Conditions for an energy difference from 2-RDM bounds: 8 electrons in 6 orbitals of AsCl at 3.95 Å

AsCl, with its nuclei 3.95 Å apart along z. We keep 8 electrons in 6 atom-centred combinations of ROHF/def2-TZVP orbitals of the triplet, and freeze the other 42. They are 1 = s(As), 2 = p(As→Cl), 3 = p(Cl→As), 4 = py(Cl), 5 = px(As), 6 = py(As).

H = Σ h_pq E_pq + ½ Σ (pq|rs)(E_pq E_rs − δ_qr E_ps), where E_pq = a_p†a_q + b_p†b_q, and a and b annihilate up and down electrons. Our bounds are for this finite model, defined by these rounded integrals, with h_pq = h_qp, (pq|rs) = (qp|rs) = (rs|pq) and all others zero. All energies are in millihartree.
h11 = −2639, h22 = −2154, h33 = −2194, h44 = −2145, h55 = −2152, h66 = −2152, h12 = −89, h13 = 3, h23 = 2
(11|11) = 461, (11|22) = 394, (11|33) = 141, (11|44) = 130, (11|55) = 413, (11|66) = 413, (22|22) = 384, (22|33) = 157, (22|44) = 143, (22|55) = 349, (22|66) = 349, (33|33) = 507, (33|44) = 452, (33|55) = 138, (33|66) = 138, (44|44) = 512, (44|55) = 128, (44|66) = 128, (55|55) = 410, (55|66) = 363, (66|66) = 410
(12|12) = 81, (15|15) = 91, (16|16) = 91, (23|23) = 2, (25|25) = 22, (26|26) = 22, (34|34) = 28, (56|56) = 24
(11|12) = −5, (11|13) = −1, (11|23) = −7, (11|46) = −2, (22|12) = 10, (22|23) = −3, (22|46) = −1, (33|12) = 24, (33|13) = −2, (33|23) = −1, (33|46) = 1, (44|12) = 20, (44|13) = −2, (44|23) = −3, (44|46) = 1, (55|13) = −1, (55|23) = −5, (55|46) = −2, (66|13) = −1, (66|23) = −5, (66|46) = −2
(12|13) = −4, (12|23) = 5, (12|46) = 1, (14|16) = −1, (15|25) = 1, (15|35) = −1, (16|24) = 1, (16|26) = 1, (16|34) = 1, (16|36) = −1, (25|35) = −1, (26|34) = 1, (26|36) = −1

Let Δ be the energy of the lowest quartet with 7 electrons less that of the lowest triplet with 8, which is an ionization energy within these orbitals. The difference of two lower bounds only estimates Δ. A rigorous window takes each lower bound against the other state's upper bound, so its width is the sum of the two gaps. Which conditions narrow it? The variational 2-RDM (two-electron reduced density matrix) lower bound, or bootstrap, is a semidefinite program. Its unknowns are the one- and two-body moments (expectation values), and it minimizes ⟨H⟩ under conditions that the true state meets. The moments that it finds, the minimizer, need not be those of any state. They can be taken real, and averaged over spin rotations and the changes of orbitals' signs that leave H unchanged. For an open shell, averaging over rotations makes the program smaller but the bound weaker. We start with the sum rules ⟨N⟩ = 8, ⟨E_pq N⟩ = 8⟨E_pq⟩ and ⟨S²⟩ = 2 for the triplet, or ⟨N⟩ = 7, ⟨E_pq N⟩ = 7⟨E_pq⟩ and ⟨S²⟩ = 15/4 for the quartet, and with ⟨O†O⟩ ≥ 0 for every O that removes two electrons (the P condition), adds two (Q) or moves one (G). At each step we try further conditions, going on to larger ones, up to a limit, if none gains much. We shortlist them by their results, and from that list keep for both states the cheapest that narrows the window at least nine tenths as much as the best. Where a cost differs between the states we give the larger.

For orbital 1, say, α1 = a1†a1, β1 = b1†b1, α1′ = 1 − α1, n1 = E11, m1 = 2 − n1, q1 = n1 − 1, S1 is its spin, and z1 and s1 project on zero and single occupation. Numbers are computed in floating point unless they are called proved. Proved bounds are rounded outwards. Unproved energies and gains can be off by 1 in their last digit, as we round them so that they add up. Working uses the printed numbers, an expectation value given without working uses the unrounded moments, and a 0 may be a small number rounded.

The upper bounds come from trial states. Their main configurations are given as the number of electrons in each orbital, with their weights rounded down.
With 8 electrons, the lowest triplet eigenvector is at −11177.906, with 211211 92.1%, 202211 7.1%, 220211 0.32%, 121211 0.26%, 022211 0.07%, 202112 0.02%.
With 7 electrons, the lowest quartet eigenvector is at −10843.976, with 202111 96.8%, 211111 1.5%, 022111 0.81%, 112111 0.51%, 211210 0.24%.
They put Δ at 333.930.

Step 1. P, Q and G leave gaps of 1.973 and 3.556. So the difference of the two lower bounds has an error of −1.583, and the window on Δ has width 5.529.

We look at the triplet. We show a few of the moments, rounded, in units of 10⁻⁴. We mostly pick ones that differ a lot from the trial state's, or that a test below depends on.
moment | meaning | trial state | minimizer
m4 | holes in py(Cl) | 4 | 104
s2 | p(As→Cl) singly occupied | 9216 | 9088
S2·S3 | spin correlation of p(As→Cl) and p(Cl→As) | −4452 | −6417
S3·S5 | spin correlation of p(Cl→As) and px(As) | −3509 | −2438
S3·S6 | spin correlation of p(Cl→As) and py(As) | −3505 | −2415
E32 | an electron from p(As→Cl) to p(Cl→As) | 3763 | 4523
E21² | a pair from s(As) to p(As→Cl) | −144 | −228
Against the trial state, the minimizer changes the terms of H that move no electrons by +2.87. Among the others, it saves most on moving an electron from p(As→Cl) to p(Cl→As) (−3.78).

To find the numbered tests, we scan thousands of simple inequalities at the minimizer, and pick a few that it breaks, favouring short ones with a large estimated gain.

(1) W = 3 S2·S3 − 5 S2·S5 vanishes unless p(As→Cl) has an unpaired electron. If only orbital 3 has one too, W ≥ −9/4, and if only 5 has, W ≥ −5/4. If both have, W is −½ in the quartet and −3 or 4 in the doublets. So W ≥ −3 s2.
⟨3 s2 + 3 S2·S3 − 5 S2·S5⟩ = 3(9088) + 3(−6417) − 5(2199) = −2982, which is impossible. The trial state gives 2955. Mixing in 2982/5937 ≈ 50% of the trial state would repair it, so alone it can close at most that much of the gap.

We look at the quartet.
moment | meaning | trial state | minimizer
m3 | holes in p(Cl→As) | 181 | 744
n2 | electrons in p(As→Cl) | 396 | 1131
z1 | s(As) empty | 82 | 157
S1·S5 | spin correlation of s(As) and px(As) | 5 | 88
E21² | a pair from s(As) to p(As→Cl) | −1781 | −2282
Against the trial state, the minimizer changes the terms of H that move no electrons by +3.40. Among the others, it saves most on moving a pair from s(As) to p(As→Cl) (−4.05).

(2) The spin of px(As) can couple to s(As) only while that holds one electron, and S1·S5 is −¾ in a singlet and ¼ in a triplet. So S1·S5 ≤ ¼ s1.
⟨¼ s1 − S1·S5⟩ = ¼(54) − 88 = −74.5, which is impossible. The trial state gives 8.

(3) X = β1′ + β5 − α1′ takes integer values, so X(X − 1) ≥ 0.
⟨½X(X − 1)⟩ = ⟨α1′ − α1′β1′ − α1′β5 + β1′β5⟩ = 184 − 157 − 121 + 63 = −31, which is impossible. The trial state gives 22.7. So alone it can close at most 31/53.7 ≈ 58% of the gap.

Erdahl's T1 condition is ⟨O†O + OO†⟩ ≥ 0 for any sum O of products of three annihilators. The three-body terms cancel. T2 is like T1, but for products of a creator followed by two annihilators. T2′ extends T2 by letting each of its two squares add its own single annihilators, on any of the same orbitals, to O. Braces limit O to some orbitals. Three sets in braces give the orbitals for each of O's three factors. Doublet or quartet limits O to that spin. We can ask that a few orbitals have a positive reduced density matrix, with only the electron numbers and spins that the other orbitals can complete. Its higher moments are new unknowns, shared with any other condition on those orbitals.
A condition's cost is its number of Lagrange multipliers: one for an equation or inequality, and r(r + 1)/2 for each spin block with r rows, which makes 2034 for P, Q and G. Its gain is the rise in the bound when we add it and solve again.
To search for good orbitals for a type of condition, we estimate the gains of many choices for one state, solve with up to three of the most promising, and list the best for that state. Other candidates may just take the orbitals of a numbered test. In all we solve with 13 conditions, and list 9.
condition | cost | triplet's gain | quartet's gain | error | width
(1) alone | 1 | 0.428 | 0.000 | −2.011 | 5.101
(3) alone | 1 | 0.000 | 0.236 | −1.347 | 5.293
doublet T1 on {2}{3}{5,6} | 10 | 1.073 | 0.066 | −2.590 | 4.390
density matrix of {1,5} | 14 | 0.054 | 0.927 | −0.710 | 4.548
doublet T1 on {1}{5,6}{1,2,3} | 55 | 0.032 | 0.805 | −0.810 | 4.692
quartet T1 on {1,2,3,4,5} | 55 | 0.000 | 0.000 | −1.583 | 5.529
density matrix of {2,3,5} | 77 | 0.901 | 0.237 | −2.247 | 4.391
T2′ on {1,5} | 81 | 0.000 | 0.565 | −1.018 | 4.964
quartet T2 on {1,2,3}†{1,3,6}{2,3,6} | 171 | 0.026 | 0.083 | −1.526 | 5.420
We keep doublet T1 on {2}{3}{5,6}, and the gaps become 0.900 and 3.490. The window is narrower, but the two errors cancel less well than before.

Step 2. The quartet has the larger gap.
moment | meaning | trial state | minimizer
m3 | holes in p(Cl→As) | 181 | 667
n2 | electrons in p(As→Cl) | 396 | 1078
S1·S5 | spin correlation of s(As) and px(As) | 5 | 88
S1·S6 | spin correlation of s(As) and py(As) | 5 | 73
E21² | a pair from s(As) to p(As→Cl) | −1781 | −2284

The negative eigenvalues of the whole T1 matrix, over spin orbitals, add up to −1454 in those units, with most weight on products of the orbitals 126 (14%), 125 (13%), 223 (12%) and 236 (11%). Those of T2 add up to −4933, led by 3†12 (5%), 1†15 (4%), 1†16 (4%) and 1†23 (4%).

(4) W = S1·S2 − 2 S1·S5 vanishes unless s(As) has an unpaired electron. If only orbital 2 has one too, W ≥ −¾, and if only 5 has, W ≥ −½. If both have, W is −¼ in the quartet and ¼ ± ½√7 in the doublets. So, rounding down, W ≥ −(9/8) s1.
⟨(9/8) s1 + S1·S2 − 2 S1·S5⟩ = (9/8)(55) + (−40) − 2(88) ≈ −154, which is impossible. The trial state gives 10.7.

(5) The spin of py(As) can couple to s(As) only while that holds one electron. So S1·S6 ≤ ¼ s1.
⟨¼ s1 − S1·S6⟩ = ¼(55) − 73 ≈ −59, which is impossible. The trial state gives 8.

We solve with 10 conditions, and list 8.
condition | cost | triplet's gain | quartet's gain | error | width
(5) alone | 1 | 0.033 | 0.613 | −2.010 | 3.744
density matrix of {1,6} | 14 | 0.033 | 0.846 | −1.777 | 3.511
T1 on {1,2,6} | 37 | 0.000 | 0.273 | −2.317 | 4.117
quartet T2 on {1,2,3} | 45 | 0.024 | 0.056 | −2.558 | 4.310
density matrix of {1,2,5} | 77 | 0.198 | 1.354 | −1.434 | 2.838
(4) for every choice of orbitals | 120 | 0.001 | 1.378 | −1.213 | 3.011
quartet T1 | 210 | 0.000 | 0.000 | −2.590 | 4.390
doublet T1 on {1,2}{5,6}{1,2,3,6} | 253 | 0.236 | 0.951 | −1.875 | 3.203
We keep the density matrix of {1,2,5}, and the gaps become 0.702 and 2.136.

Step 3. The quartet has the larger gap.
moment | meaning | trial state | minimizer
m3 | holes in p(Cl→As) | 181 | 625
n2 | electrons in p(As→Cl) | 396 | 927
z1 | s(As) empty | 82 | 117
S1·S6 | spin correlation of s(As) and py(As) | 5 | 59
E21² | a pair from s(As) to p(As→Cl) | −1781 | −2011

(6) This tests the amplitude for moving an electron from s(As) to p(As→Cl) with the T2 operators u = b1†a1b6, v = b1†a2b6 and w = b2†a1b6, writing (u,v) for ⟨u†v + vu†⟩.
(u,u) = ⟨α1β1′β6 + α1′β1β6′⟩ = ⟨α1′ − α1′β1′ − α1′β6 + β1′β6⟩ = 144 − 117 − 100 + 61 = −12, which is already impossible
(v,v) = ⟨β1′α2β6 + β1α2′β6′⟩ = ⟨1 − β1′ − α2 − β6 + β1′α2 + β1′β6 + α2β6⟩ = 10000 − 144 − 464 − 4852 + 117 + 61 + 113 = 4831
(w,w) = ⟨α1β2′β6 + α1′β2β6′⟩ = ⟨β6 + α1′β2 − α1′β6 − β2β6⟩ = 4852 + 117 − 100 − 188 = 4681
(u,v) = ⟨−a2†a1 + a2†a1β1′ + a2†a1β6⟩ = −442 + (−52) + 245 = −249
(u,w) = ⟨b2†b1α1′ − b2†b1β6⟩ = −52 − 186 = −238
(v,w) = ⟨−a2†b2†b1a1⟩ = 1006
For O = 20u + v + w, (O,O) = 400(−12) + 4831 + 4681 + 40(−249) + 40(−238) + 2(1006) = −12756, which is impossible. The trial state gives 538.

(7) W = 3 S1·S2 − 2 S1·S6 vanishes unless s(As) has an unpaired electron. If only orbital 2 has one too, W ≥ −9/4, and if only 6 has, W ≥ −½. If both have, W is ¼ in the quartet and −¼ ± ½√19 in the doublets. So, rounding down, W ≥ −(5/2) s1.
⟨(5/2) s1 + 3 S1·S2 − 2 S1·S6⟩ = (5/2)(53) + 3(−38) − 2(59) = −99.5, which is impossible. The trial state gives 6.7.

We solve with 10 conditions, and list 8.
condition | cost | triplet's gain | quartet's gain | error | width
(6) alone | 1 | 0.000 | 0.559 | −0.875 | 2.279
(7) alone | 1 | 0.000 | 0.454 | −0.980 | 2.384
T2 on {1,2}†{6}{1,2} | 46 | 0.000 | 0.698 | −0.736 | 2.140
density matrix of {1,2,6} | 77 | 0.200 | 1.034 | −0.600 | 1.604
quartet T2 on {1,2}†{1,3,5}{2,3,5} | 78 | 0.000 | 0.067 | −1.367 | 2.771
T2′ on {1,6} | 81 | 0.000 | 0.342 | −1.092 | 2.496
doublet T1 on {1,2}{5,6}{1,2,3} | 136 | 0.220 | 0.594 | −1.060 | 2.024
quartet T2 on {1,2}†{1,3,4,6}{2,3,4,6} | 210 | 0.002 | 0.046 | −1.390 | 2.790
We keep the density matrix of {1,2,6}, and the gaps become 0.502 and 1.102.

Step 4. The quartet has the larger gap.
moment | meaning | trial state | minimizer
n2 | electrons in p(As→Cl) | 396 | 912
s6 | py(As) singly occupied | 9975 | 9743
m3q4 | holes in p(Cl→As) times excess electrons in py(Cl) | 25 | 230
n2m3 | electrons in p(As→Cl) times holes in p(Cl→As) | 181 | 657
E23 | an electron from p(Cl→As) to p(As→Cl) | 1728 | 1964

(8) This tests the amplitude for moving a pair from s(As) to p(As→Cl) with the T2 operators u = b1†a2a3, v = b1†a1a2 and w = b2†a1a3.
(u,u) = ⟨β1′α2α3 + β1α2′α3′⟩ = ⟨α3′ + β1′α2 − β1′α3′ − α2α3′⟩ = 234 + 93 − 35 − 233 = 59
(v,v) = ⟨α1β1′α2 + α1′β1α2′⟩ = ⟨α1′ − α1′β1′ − α1′α2 + β1′α2⟩ = 119 − 94 − 117 + 93 = 1
(w,w) = ⟨α1β2′α3 + α1′β2α3′⟩ = ⟨1 − α1′ − β2 − α3′ + α1′β2 + α1′α3′ + β2α3′⟩ = 10000 − 119 − 456 − 234 + 93 + 30 + 95 = 9409
(u,v) = ⟨a3†a1 − a3†a1β1′ − a3†a1α2⟩ = −44 − 2 − (−43) = −3
(u,w) = ⟨−a2†b2†b1a1⟩ = 888
(v,w) = ⟨−a2†b2†b1a3⟩ = 95
For O = 10u + 4v − w, (O,O) = 100(59) + 16(1) + 9409 + 80(−3) − 20(888) − 8(95) = −3435, which is impossible. The trial state gives 1041.

(9) X = m3 − q4, or 3 less the electrons in p(Cl→As) and py(Cl), takes integer values, so X² ≥ X.
⟨X⟩ = ⟨m3 − q4⟩ = 469 − 180 = 289
⟨X²⟩ = ⟨1 + m3 + 2 z3 − s4 − 2 m3q4⟩ = 10000 + 469 + 2(7) − 9819 − 2(230) = 204
⟨½X(X − 1)⟩ = ½(204) − ½(289) = −42.5, which is impossible. The trial state gives 0.

We solve with 15 conditions, and list 8.
condition | cost | triplet's gain | quartet's gain | error | width
(9) alone | 1 | 0.000 | 0.383 | −0.217 | 1.221
(8) with any coefficients | 6 | 0.000 | 0.034 | −0.566 | 1.570
density matrix of {3,4} | 14 | 0.000 | 0.383 | −0.217 | 1.221
T2′ on {2,4} | 81 | 0.000 | 0.001 | −0.599 | 1.603
T1 on {2,3,4,6} | 220 | 0.167 | 0.038 | −0.729 | 1.399
T1 on {1,2,3,5} | 220 | 0.115 | 0.304 | −0.411 | 1.185
T2 on {1,2,3}†{1,2}{1,3} | 276 | 0.006 | 0.122 | −0.484 | 1.476
doublet T1 on {1}{1,3,5,6}{2,4,5,6} | 300 | 0.026 | 0.359 | −0.267 | 1.219
We keep (9) alone, and the gaps become 0.502 and 0.719.

Step 5. The quartet has the larger gap.
moment | meaning | trial state | minimizer
s6 | py(As) singly occupied | 9975 | 9888
z1 | s(As) empty | 82 | 90
S1·S4 | spin correlation of s(As) and py(Cl) | 3 | 27
S2·S5 | spin correlation of p(As→Cl) and px(As) | 5 | 66
E23 | an electron from p(Cl→As) to p(As→Cl) | 1728 | 1883

(10) This tests the amplitude for moving an electron from s(As) to p(As→Cl) with the T2 operators u = b1†a1b4, v = b1†a2b4 and w = b2†a1b4.
(u,u) = ⟨α1β1′β4 + α1′β1β4′⟩ = ⟨α1′ − α1′β1′ − α1′β4 + β1′β4⟩ = 8
(v,v) = ⟨β1′α2β4 + β1α2′β4′⟩ = ⟨1 − β1′ − α2 − β4 + β1′α2 + β1′β4 + α2β4⟩ = 4898
(w,w) = ⟨α1β2′β4 + α1′β2β4′⟩ = ⟨β4 + α1′β2 − α1′β4 − β2β4⟩ = 4887
(u,v) = ⟨−a2†a1 + a2†a1β1′ + a2†a1β4⟩ = −268
(u,w) = ⟨b2†b1α1′ − b2†b1β4⟩ = −267
(v,w) = ⟨−a2†b2†b1a1⟩ = 917
For O = 20u + v + w, (O,O) = 400(8) + 4898 + 4887 + 40(−268) + 40(−267) + 2(917) = −6581, which is impossible. The trial state gives 367.

We solve with 12 conditions, and list 7.
condition | cost | triplet's gain | quartet's gain | error | width
(10) with any coefficients | 6 | 0.000 | 0.008 | −0.209 | 1.213
T2 on {1,2}†{4}{1,2} | 46 | 0.000 | 0.008 | −0.209 | 1.213
quartet T1 on {1,2,3,4,5} | 55 | 0.000 | 0.000 | −0.217 | 1.221
T2′ on {1,4} | 81 | 0.000 | 0.001 | −0.216 | 1.220
doublet T1 on {1,2}{5,6}{1,2,3} | 136 | 0.209 | 0.381 | −0.045 | 0.631
quartet T1 | 210 | 0.000 | 0.000 | −0.217 | 1.221
quartet T2 on {1,2,3,4}†{1,3,6}{2,3,6} | 300 | 0.005 | 0.061 | −0.161 | 1.155
We keep doublet T1 on {1,2}{5,6}{1,2,3}, and the gaps become 0.293 and 0.338.

For comparison, P, Q and G would leave 0.409 and 2.255 with all of T1 at a cost of 2695, or 0.008 and 0.386 with all of T2′ at a cost of 30201.

For the member of the multiplet with Sz = S, which S₊ annihilates, instead of the average over rotations, P, Q and G alone would cost 5772 and leave an energy gap of 0.081 for the triplet and 0.022 for the quartet.

For the conditions that we kept, the Lagrange multipliers write H as a constant plus terms with nonnegative expectation values (a sum-of-squares certificate, too long to print). Rounding them and the trial states, checking in exact arithmetic and rounding the result outwards proves −11178.199 ≤ E(triplet) ≤ −11177.905 and −10844.315 ≤ E(quartet) ≤ −10843.976.
So 333.590 ≤ Δ ≤ 334.223.